The anatomy of a DQG certificate for nitrobenzene (C₆H₅NO₂), (10e, 9o)

The model geometry is planar C2v, with these bond lengths in Å: each N–O 1.21; C1–N 1.44; C1–C2, C1–C6 1.39; C2–C3, C5–C6 1.38; C3–C4, C4–C5 1.39; C2–H1, C6–H5 1.08; C3–H2, C5–H4 1.08; C4–H3 1.08. Angles: C2–C1–N 119°, O1–N–C1 118°, C3–C2–C1 119°, H1–C2–C1 119°, H2–C3–C2 120°. H is the Coulomb Hamiltonian of 10 electrons in the 9 natural orbitals of a ¹A₁ CASSCF/6-31G solution, with 27 inner orbitals (16 a₁, 11 b₂) kept full. This finite model is defined by its integrals in double precision, and its lower bounds say nothing about the continuum.

Orbitals (C2v labels; main atomic weights):
1 (b₁): π(N–O); N 2p 60%, O 2p 38%
2 (b₁): π(C–C); C2/C6 2p 33%, C3/C5 2p 32%, C1 2p 18%
3 (a₂): π(C2–C3, C5–C6); C2/C6 2p 51%, C3/C5 2p 49%
4 (b₁): π(C–C); C1 2p 33%, C4 2p 33%, C3/C5 2p 18%
5 (a₂): nonbonding π; O 2p 100%
6 (b₁): π*(N–O); O 2p 51%, N 2p 30%
7 (a₂): π*(C2–C3, C5–C6); C3/C5 2p 51%, C2/C6 2p 49%
8 (b₁): π*(C–N, C–C); C4 2p 30%, C1 2p 27%, C3/C5 2p 16%
9 (b₁): π*(C–C); C1/C3/C5 2p 49%, C2/C6 2p 34%

The determinant Φ with occupations |222220000⟩ lies at −433.9652 hartree. E is H's lowest singlet eigenvalue, in millihartree (mEh) from there, and −E will be called the correlation energy. Which spin and symmetry blocks of the D, Q and G conditions carry the lower bound, and which squares hold its slack?

Energy bounds are rounded outwards (lower ones down, upper ones up). The gaps and percentages that follow come from the printed numbers, except the channels' shares in Φ and Ψ, which are rounded to add up to 100%.

⟨H⟩ is linear in the one- and two-electron density matrices (the moments), so its minimum under conditions that every state obeys is a lower bound, here certified in interval arithmetic. The minimizing moments are called the optimum. With annihilators a, occupations n = a†a and their total N, ⟨B†B⟩ ≥ 0 for any linear combination B of monomials aa (D), a†a† (Q) or a†a (G). The moments are spin-invariant, and obey the sum rules ⟨X(N − 10)⟩ = ⟨XS_z⟩ = 0 for X = 1 or a†a. So the 10 electrons form 15 singlet and 30 triplet pairs, and the 8 holes 10 and 18. The singlet operators are P(p,q) = (a_p↑a_q↓ + a_q↑a_p↓)/√2, P(p,p) = a_p↑a_p↓ and C(p,q) = (a†_p↑a_q↑ + a†_p↓a_q↓)/√2, and the triplets are represented by R(p,q) = a_p↑a_q↑ and M(p,q) = a†_p↑a_q↓. Each condition thus splits into a singlet and a triplet channel, which are matrices with a row for each operator.

Full CI (2,688 ¹A₁ functions) gives a state Ψ with the leading weights |222220000⟩ 0.813, |222202000⟩ 0.052, |221120110⟩ 0.023, |220220200⟩ 0.020, |222020020⟩ 0.013, |211220101⟩ 0.012 and occupations 1.987, 1.958, 1.898, 1.897, 1.859, 0.164, 0.103, 0.096, 0.039. Ψ proves E ≤ −140.64 and is numerically exact, so a lower bound's gap to that is its own slack. DQG gives E ≥ −158.16 in 1.0 s, a gap of 17.52 mEh, or 12% of the correlation energy.

The multipliers found write H − L = Σ w B†B, with L the bound and w ≥ 0 in mEh, up to the sum rules and the spin average. So in Φ the squares add up to −L = 158.16 mEh. These are the largest, with the leading terms of each normalized B (all such details are uncertified).
block | terms of B that annihilate Φ | its other terms | w | ⟨B†B⟩ in Φ | product
Q singlet A₁ | 0.72 P†(5,5) − 0.49 P†(1,6) + 0.36 P†(1,1) + … | 0.22 P†(6,6) − 0.09 P†(6,8) + … | 443 | 0.056 | 24.8
G triplet A₁ | 0.70 M(2,9) + 0.42 M(3,7) − 0.35 M(4,8) + … | −0.16 M(7,3) + 0.13 M(8,4) − 0.07 M(9,2) + 0.07 M(6,4) − 0.03 M(8,2) + … | 332 | 0.055 | 18.3
G singlet B₂ | 0.47 C(7,9) + 0.42 C(2,3) − 0.41 C(4,7) + … | −0.11 C(7,4) + 0.09 C(8,3) + 0.06 C(6,3) + 0.04 C(6,5) − 0.02 C(7,2) + … | 530 | 0.027 | 14.3
G singlet B₂ | 0.76 C(5,6) − 0.39 C(1,5) − 0.39 C(5,8) + … | 0.22 C(6,5) − 0.06 C(8,5) + … | 240 | 0.055 | 13.2
That is 45% of the sum.

In Ψ they add up to the gap, and the bound would be exact if every B annihilated Ψ. These are the largest there.
block | terms of B that annihilate Φ | its other terms | w | ⟨B†B⟩ in Ψ | product
G singlet B₂ | 0.47 C(7,9) + 0.42 C(2,3) − 0.41 C(4,7) + … | −0.11 C(7,4) + 0.09 C(8,3) + 0.06 C(6,3) + 0.04 C(6,5) − 0.02 C(7,2) + … | 530 | 0.0025 | 1.33
G singlet A₁ | 0.41 C(4,8) − 0.37 C(2,4) + 0.34 C(3,7) + … | 0.24 C(5,5) − 0.13 C(2,2) − 0.12 C(4,4) + 0.11 C(1,1) − 0.10 C(3,3) + … | 476 | 0.0021 | 1.00
G singlet A₁ | −0.31 C(6,8) + 0.29 C(6,6) − 0.27 C(7,7) + … | 0.34 C(1,1) + 0.34 C(5,5) − 0.26 C(3,3) − 0.22 C(2,2) − 0.20 C(4,4) + … | 826 | 0.0012 | 0.991
G triplet B₂ | 0.70 M(3,9) + 0.66 M(2,7) + … | −0.10 M(7,2) − 0.09 M(9,3) + 0.04 M(6,3) + … | 243 | 0.0038 | 0.923
That is 24% of the sum.

Each channel's share of those two sums, over all its squares before rounding, and the bound without it:
channel | rows | in Φ | in Ψ | E ≥ without it | factor on the gap
D singlet | 45 | 16% | 12% | −163.3 | ×1.29
D triplet | 36 | < 1% | 2% | −158.21 | ×1.00
Q singlet | 45 | 26% | 10% | −180.6 | ×2.28
Q triplet | 36 | < 1% | 6% | −158.88 | ×1.04
G singlet | 81 | 35% | 35% | −639 | ×28.4
G triplet | 81 | 23% | 35% | −174.4 | ×1.93

Without the G singlet, the optimum violates G, for example on orbitals 4 [π(C–C)], 8 [π*(C–N, C–C)] and 9 [π*(C–C)]. Take B₁ = a†₉↑a₈↑ and B₂ = a†₄↑a₈↑.
rounded mean of | Ψ | optimum
B₁†B₁ = n₈↑(1−n₉↑) = n₈↑ − n₈↑n₉↑ | 0.047 | 0.162
B₂†B₂ = (1−n₄↑)n₈↑ = n₈↑ − n₄↑n₈↑ | 0.028 | 0.082
B₁†B₂ = −n₈↑a†₄↑a₉↑ | −0.001 | −0.199
In the last column the cross term's size exceeds the Cauchy–Schwarz limit √(0.162×0.082) = 0.115. For B = B₁ + B₂, ⟨B†B⟩ = 0.162 + 0.082 − 2×0.199 = −0.154, against 0.073 in Ψ.

Without the Q singlet, the optimum violates Q, for example on orbitals 1 [π(N–O)], 5 [nonbonding π] and 6 [π*(N–O)]. Take B₁ = a†₆↑a†₆↓, B₂ = a†₅↑a†₅↓ and B₃ = a†₁↑a†₁↓.
rounded mean of | Ψ | optimum
B₁†B₁ = (1−n₆↑)(1−n₆↓) = 1 − n₆↑ − n₆↓ + n₆↑n₆↓ | 0.902 | 0.851
B₂†B₂ = (1−n₅↑)(1−n₅↓) = 1 − n₅↑ − n₅↓ + n₅↑n₅↓ | 0.070 | 0.054
B₃†B₃ = (1−n₁↑)(1−n₁↓) = 1 − n₁↑ − n₁↓ + n₁↑n₁↓ | 0.006 | −0.001
B₁†B₂ = a₆↓a₆↑a†₅↑a†₅↓ = a†₅↑a†₅↓a₆↓a₆↑ | −0.231 | −0.248
B₁†B₃ = a₆↓a₆↑a†₁↑a†₁↓ = a†₁↑a†₁↓a₆↓a₆↑ | −0.060 | −0.116
B₂†B₃ = a₅↓a₅↑a†₁↑a†₁↓ = a†₁↑a†₁↓a₅↓a₅↑ | 0.020 | −0.021
The last column's −0.001 for B₃ is already impossible, and the cross terms make it worse. For B = B₁ + 2B₂ + 2B₃, ⟨B†B⟩ = 0.851 + 4×0.054 − 4×0.001 − 4×0.248 − 4×0.116 − 8×0.021 = −0.561, against 0.202 in Ψ.

Without the G triplet, the optimum violates G, for example on orbitals 6 [π*(N–O)] and 8 [π*(C–N, C–C)]. Take B₁ = a†₆↑a₈↓ and B₂ = a†₆↑a₆↓.
rounded mean of | Ψ | optimum
B₁†B₁ = (1−n₆↑)n₈↓ = n₈↓ − n₆↑n₈↓ | 0.034 | 0.028
B₂†B₂ = (1−n₆↑)n₆↓ = n₆↓ − n₆↑n₆↓ | 0.016 | 0.016
B₁†B₂ = (1 − n₆↑)a†₈↓a₆↓ | 0.016 | 0.027
In the last column the cross term's size exceeds the Cauchy–Schwarz limit √(0.028×0.016) = 0.021. For B = B₁ − B₂, ⟨B†B⟩ = 0.028 + 0.016 − 2×0.027 = −0.010, against 0.018 in Ψ.

Without the D singlet, the optimum violates D, for example on orbitals 3 [π(C2–C3, C5–C6)], 4 [π(C–C)] and 8 [π*(C–N, C–C)]. Take B₁ = a₃↓a₃↑, B₂ = a₄↓a₄↑ and B₃ = a₈↓a₈↑.
rounded mean of | Ψ | optimum
B₁†B₁ = n₃↑n₃↓ | 0.925 | 0.929
B₂†B₂ = n₄↑n₄↓ | 0.924 | 0.927
B₃†B₃ = n₈↑n₈↓ | 0.019 | 0.018
B₁†B₂ = a†₃↑a†₃↓a₄↓a₄↑ | 0.010 | 0.029
B₁†B₃ = a†₃↑a†₃↓a₈↓a₈↑ | −0.026 | −0.076
B₂†B₃ = a†₄↑a†₄↓a₈↓a₈↑ | −0.120 | −0.134
For B = B₁ + B₂ + 8B₃, the last column gives ⟨B†B⟩ = 0.929 + 0.927 + 64×0.018 + 2×0.029 − 16×0.076 − 16×0.134 = −0.294, against 0.749 in Ψ.

Without the Q triplet, the optimum violates Q, for example on orbitals 1 [π(N–O)], 6 [π*(N–O)] and 8 [π*(C–N, C–C)]. Take B₁ = a†₁↑a†₈↑ and B₂ = a†₁↑a†₆↑.
rounded mean of | Ψ | optimum
B₁†B₁ = (1−n₁↑)(1−n₈↑) = 1 − n₁↑ − n₈↑ + n₁↑n₈↑ | 0.0050 | 0.0028
B₂†B₂ = (1−n₁↑)(1−n₆↑) = 1 − n₁↑ − n₆↑ + n₁↑n₆↑ | 0.0011 | 0.0000
B₁†B₂ = −(1 − n₁↑)a†₆↑a₈↑ | 0.0021 | 0.0023
In the last column B₂ has a mean square of about zero, which by Cauchy–Schwarz leaves no room for such a cross term. For B = B₁ − B₂, ⟨B†B⟩ = 0.0028 + 0.0000 − 2×0.0023 = −0.0018, against 0.0019 in Ψ.

Dropping a single symmetry block of G gives these lower bounds, and factors on the gap.
symmetry | rows | singlet | triplet
A₁ | 45 | −494 (×20.2) | −172.7 (×1.83)
B₂ | 36 | −241.7 (×5.77) | −161.0 (×1.16)